A strict-correlation bound on the ground state of four electrons hopping on 10 sites of a triangular lattice

A finite lattice model has four spin-½ electrons, at most two per site. Along two unit vectors at 60°, the sites are A (2,0), B (1,1), C (2,1), D (3,1), E (1,2), F (2,2), G (0,3), H (1,3), J (2,3), K (1,4):

   A
  B C D
   E F
  G H J
     K

The softened Coulomb pair energy 200/√(r² + 1) is rounded to w = 141, 100, 89, 71, 63, 53 at squared distances r² = 1, 3, 4, 7, 9, 13. A pair on one site has w = 200. With n_i counting the particles on site i, the Hamiltonian is Ĥ = T + W, where W is the total repulsion and T hops with amplitude −t = −30 along the bonds AB, AC, BC, BE, CD, CE, CF, DF, EF, EG, EH, FH, FJ, GH, HJ, HK, JK. E₀ is its lowest eigenvalue.

Bounds are rounded outwards (lower ones down, upper ones up). Gaps come from the printed numbers.

The pair energies are
    A   B   C   D   E   F   G   H   J   K
A 200 141 141 100 100  89  71  71  63  53
B     200 141  89 141 100 100  89  71  63
C         200 141 141 141  89 100  89  71
D             200 100 141  71  89 100  71
E                 200 141 141 141 100  89
F                     200 100 141 141 100
G                         200 141  89 100
H                             200 141 141
J                                 200 141
K                                     200

Upper bounds. Without hopping, the best configuration (list of occupied sites) is ADGK, with repulsion 100 + 71 + 53 + 71 + 71 + 100 = 466, so E₀ ≤ 466. A trial vector from diagonalizing 2025 states of least |S_z| gives E₀ ≤ 274.39, with ⟨n⟩ = A 0.65, B 0.43, C 0.44, D 0.25, E 0.23, F 0.23, G 0.25, H 0.44, J 0.43, K 0.65. Gaps are relative to the 191.61 that hopping gains.

Lower bounds. For any potential u, Ĥ = (T + Σ u_i n_i) + (W − Σ u_i n_i). The first part describes free fermions, and is at least the sum of its lowest filled levels, which are rounded down here. The second is classical, and is at least its minimum over the 615 configurations.
1. Take u = 0. The filled levels sum to −2·116.07 − 2·65.87 = −363.88. The classical minimum is 466, at ADGK. So E₀ ≥ 102.12 (gap 90%).
2. Take the mean field of the trial occupations, Σ_{j≠i} w_ij ⟨n_j⟩ + 100⟨n_i⟩, rounded and shifted: u = (0, 43, 80, 25, 99, 99, 25, 80, 43, 0). The filled levels sum to −2·53.94 − 2·33.03 = −173.94. The classical minimum is 572 − 198 = 374, at AEFK. So E₀ ≥ 200.06 (gap 39%).
3. Maximize over u, which is Kohn–Sham theory with the strictly correlated functional, and round: u = (3, 30, 62, 0, 59, 59, 0, 62, 30, 3). The filled levels sum to −2·73.32 − 2·39.03 = −224.70. The classical minimum is 542 − 95 = 447, at ACGJ (tied with ACHK, BCHJ and BDHK). So E₀ ≥ 222.30 (gap 27%).

Before u is rounded, mixtures of the free ground states and of the classical minima share one density, A 0.58, B 0.42, C 0.44, D 0.27, E 0.29, F 0.29, G 0.27, H 0.44, J 0.42, K 0.58 (uncertified). The determinant of the filled levels is itself a trial state, with energy at most 293.3. The gap of 52.09 has two sources: the trial vector lies 12.02 above step 3's sum of levels and 40.07 above its classical minimum. Eight of the vector's likeliest configurations are
configuration | repulsion W | Σu | W − Σu above its minimum | probability
ACHK | 141 + 71 + 53 + 100 + 71 + 141 = 577 | 130 | 0 | 0.029
ABHK | 141 + 71 + 53 + 89 + 63 + 141 = 558 | 98 | 13 | 0.022
ACJK | 141 + 63 + 53 + 89 + 71 + 141 = 558 | 98 | 13 | 0.022
ACHJ | 141 + 71 + 63 + 100 + 89 + 141 = 605 | 157 | 1 | 0.020
BCHK | 141 + 89 + 63 + 100 + 71 + 141 = 605 | 157 | 1 | 0.020
ACGK | 141 + 71 + 53 + 89 + 71 + 100 = 525 | 68 | 10 | 0.019
ADHK | 100 + 71 + 53 + 89 + 71 + 141 = 525 | 68 | 10 | 0.019
ABJK | 141 + 63 + 53 + 71 + 63 + 141 = 532 | 66 | 19 | 0.018

Changing the hopping, with u optimized anew and each gap relative to that hopping's gain:
t | E₀ ≥, with u = 0 | E₀ ≥, best u | E₀ ≤ | gap
3 | 429.6 | 463.19 | 464.35 | 70%
8 | 368.9 | 442.70 | 453.31 | 84%
30 | 102.1 | 222.30 | 274.39 | 27%
80 | −504.3 | −366.65 | −304.18 | 8.1%
300 | −3172.6 | −3022.26 | −2957.74 | 1.9%